The equation of state of the Hubbard model on a chain with triangles and five sites per cell

Spin-½ electrons move on an infinite one-dimensional lattice with sites A, B, C, D and E in each cell. Each cell's bonds, with the far end's cell offset in brackets, are of four types:
  α: A–B, A–C
  β: B–C
  γ: B–D, C–E(1)
  δ: D–E
Coordination numbers are 2 for A, D and E, and 3 for B and C.

  H = −Σ_bonds t T_ij + Σ_sites U d_i,

with T_ij = Σ_σ (c†_iσ c_jσ + h.c.), n_i = n_i↑ + n_i↓ and d_i = n_i↑ n_i↓. Here t = 1 and U = 8. Let e(n) be the ground-state energy per site at n electrons per site. What do bounds on it prove about the chemical potential, the charge gap at n = 3/5 and phase separation?

Bounds are rounded outwards (lower ones down, upper ones up). Percentages come from the printed numbers.

Lower bounds come from Anderson's argument. In a symmetry-averaged state equivalent terms have equal means, so one cell of H − μ Σ n_i has the same mean as any cluster operator h with the same total coefficient for each type of term. That mean is at least the lowest level of h over all particle numbers, or the sum of these if several clusters share h. The equivalent sites are B ~ C and D ~ E. The coefficients are optimized on the sites A0 B0 C0 D0 (I) and C0 B1 D1 E1 (II), and then on A0 B0 C0 A1 B1 C1 D1 E1, there with T_ij and S_i·S_j allowed on further pairs (S_i the spin at i), in 5 s a point. Sites are named by position, so B1 is site B of cell 1. Upper bounds are from matrix-product states of bond dimension up to 56. The gap between the two is given relative to the energy that the upper bound gains over uncorrelated sites, filled at random so as to minimize just the on-site terms.

At n = 3/5, with sites numbered from 1 as listed, the coefficients on four sites, at μ = 0.26, round to
  h on I = −1.49 T_12 − 0.51 T_13 − T_23 − 1.37 T_24 + 8 d_1 + 11.21 d_2 + 3.84 d_3 + 4.31 d_4 − 0.26 n_1 − 0.16 n_2 − 0.34 n_3 − 0.33 n_4.
  h on II = −0.63(T_14 + T_23)/2 − T_34 + 0.95(d_1 + d_2)/2 + 11.69(d_3 + d_4)/2 − 0.02(n_1 + n_2)/2 − 0.19(n_3 + n_4)/2.
With 0, 1, 2, … electrons the lowest levels are about 0.00, −2.67, −4.135, −4.137, −2.85, 0.56, 5.12, 13.28, 25.18 on I; 0.00, −1.18, −1.472, −1.473, −1.25, −0.67, 0.06, 5.45, 12.22 on II. The proved minima give e ≥ [−4.1374 − 1.4734 + 0.26 × 3]/5 ≥ −0.9662. A separate certificate, not shown, has less rounded coefficients, and its own minima over all particle numbers give −0.9658.

The table's other lower bounds, including all those on 8 sites, come from separate certificates that are not shown. Unless stated otherwise, what follows uses the better lower bound in each row. Each certificate holds at every density, as a line of slope μ below e(n).
n | lower bound, 4 sites | lower bound, 8 sites | upper bound | uncorrelated sites | gap | the better bound's line
1/5 | −0.4963 | −0.4789 | −0.4740 | 0 | 1.0% | −0.0249 − 2.27n
2/5 | −0.8407 | −0.7945 | −0.7799 | 0 | 1.9% | −0.3381 − 1.141n
3/5 | −0.9658 | −0.9013 | −0.8734 | 0 | 3.2% | −0.8953 − 0.01n
4/5 | −0.8226 | −0.7703 | −0.7575 | 0 | 1.7% | −2.1487 + 1.723n
1 | −0.3936 | −0.3493 | −0.3419 | 0 | 2.2% | −4.3493 + 4n
6/5 | 0.8545 | 0.9105 | 0.9284 | 1.6000 | 2.7% | −7.2111 + 6.768n
7/5 | 2.3812 | 2.4252 | 2.4395 | 3.2000 | 1.9% | −9.1976 + 8.302n
8/5 | 4.1282 | 4.1509 | 4.1579 | 4.8000 | 1.1% | −10.0251 + 8.86n
9/5 | 5.9999 | 6.0202 | 6.0271 | 6.4000 | 1.9% | −11.2832 + 9.613n
Exactly, e(0) = 0 and e(2) = 8.

Since e is convex, its slopes on either side of n lie between those of any chords to a lower and a higher density. The best chords give:
  n = 1/5: μ ≥ (−0.4789 − 0)/0.2 ≥ −2.40 and μ ≤ (−0.7799 + 0.4789)/0.2 ≤ −1.50
  n = 2/5: μ ≥ (−0.7945 + 0.4740)/0.2 ≥ −1.61 and μ ≤ (−0.8734 + 0.7945)/0.2 ≤ −0.39
  n = 3/5: μ ≥ (−0.9013 + 0.7799)/0.2 ≥ −0.61 and μ ≤ (−0.7575 + 0.9013)/0.2 ≤ 0.72
  n = 4/5: μ ≥ (−0.7703 + 0.8734)/0.2 ≥ 0.51 and μ ≤ (−0.3419 + 0.7703)/0.2 ≤ 2.15
  n = 1: μ ≥ (−0.3493 + 0.7575)/0.2 ≥ 2.04 and μ ≤ (0.9284 + 0.3493)/0.2 ≤ 6.39
  n = 6/5: μ ≥ (0.9105 + 0.3419)/0.2 ≥ 6.26 and μ ≤ (2.4395 − 0.9105)/0.2 ≤ 7.65
  n = 7/5: μ ≥ (2.4252 − 0.9284)/0.2 ≥ 7.48 and μ ≤ (4.1579 − 2.4252)/0.2 ≤ 8.67
  n = 8/5: μ ≥ (4.1509 − 2.4395)/0.2 ≥ 8.55 and μ ≤ (6.0271 − 4.1509)/0.2 ≤ 9.39
  n = 9/5: μ ≥ (6.0202 − 4.1579)/0.2 ≥ 9.31 and μ ≤ (8 − 6.0202)/0.2 ≤ 9.90
The charge gap at n = 3/5, the jump of the slope, is at most 0.72 + 0.61 = 1.33. Chords cannot show that it is positive.

If two densities coexist, e is linear between them. That rules out these pairs, and any that enclose them:
  0 and 2/5: mixed with weights 1/2 and 1/2, they have energy at least −0.3973, but e(1/5) ≤ −0.4740;
  1/5 and 3/5: mixed with weights 1/2 and 1/2, they have energy at least −0.6901, but e(2/5) ≤ −0.7799;
  2/5 and 4/5: mixed with weights 1/2 and 1/2, they have energy at least −0.7824, but e(3/5) ≤ −0.8734;
  3/5 and 1: mixed with weights 1/2 and 1/2, they have energy at least −0.6253, but e(4/5) ≤ −0.7575;
  4/5 and 6/5: mixed with weights 1/2 and 1/2, they have energy at least 0.0701, but e(1) ≤ −0.3419;
  1 and 7/5: mixed with weights 1/2 and 1/2, they have energy at least 1.0379, but e(6/5) ≤ 0.9284;
  6/5 and 8/5: mixed with weights 1/2 and 1/2, they have energy at least 2.5307, but e(7/5) ≤ 2.4395;
  7/5 and 9/5: mixed with weights 1/2 and 1/2, they have energy at least 4.2227, but e(8/5) ≤ 4.1579;
  8/5 and 2: mixed with weights 1/2 and 1/2, they have energy at least 6.0754, but e(9/5) ≤ 6.0271.

At a given μ the density minimizes e − μn. A line a + sn and a trial value Φ of e − μn then require a + (s − μ)n ≤ Φ.
  At μ = 0 the state with n = 3/5 reaches −0.8734, so n ≥ (−0.8734 + 0.3381)/(−1.141) ≥ 0.46 and n ≤ (−0.8734 + 2.1487)/1.723 ≤ 0.75.
  At μ = 2.5 the state with n = 1 reaches −2.8419, so n ≥ (−2.8419 + 2.1487)/(1.723 − 2.5) ≥ 0.89 and n ≤ (−2.8419 + 4.3493)/(4 − 2.5) ≤ 1.01.
  At μ = 5 the state with n = 1 reaches −5.3419, so n ≥ (−5.3419 + 4.3493)/(4 − 5) ≥ 0.99 and n ≤ (−5.3419 + 7.2111)/(6.768 − 5) ≤ 1.06.
  At μ = 7 the state with n = 6/5 reaches −7.4716, so n ≥ (−7.4716 + 7.2111)/(6.768 − 7) ≥ 1.12 and n ≤ (−7.4716 + 9.1976)/(8.302 − 7) ≤ 1.33.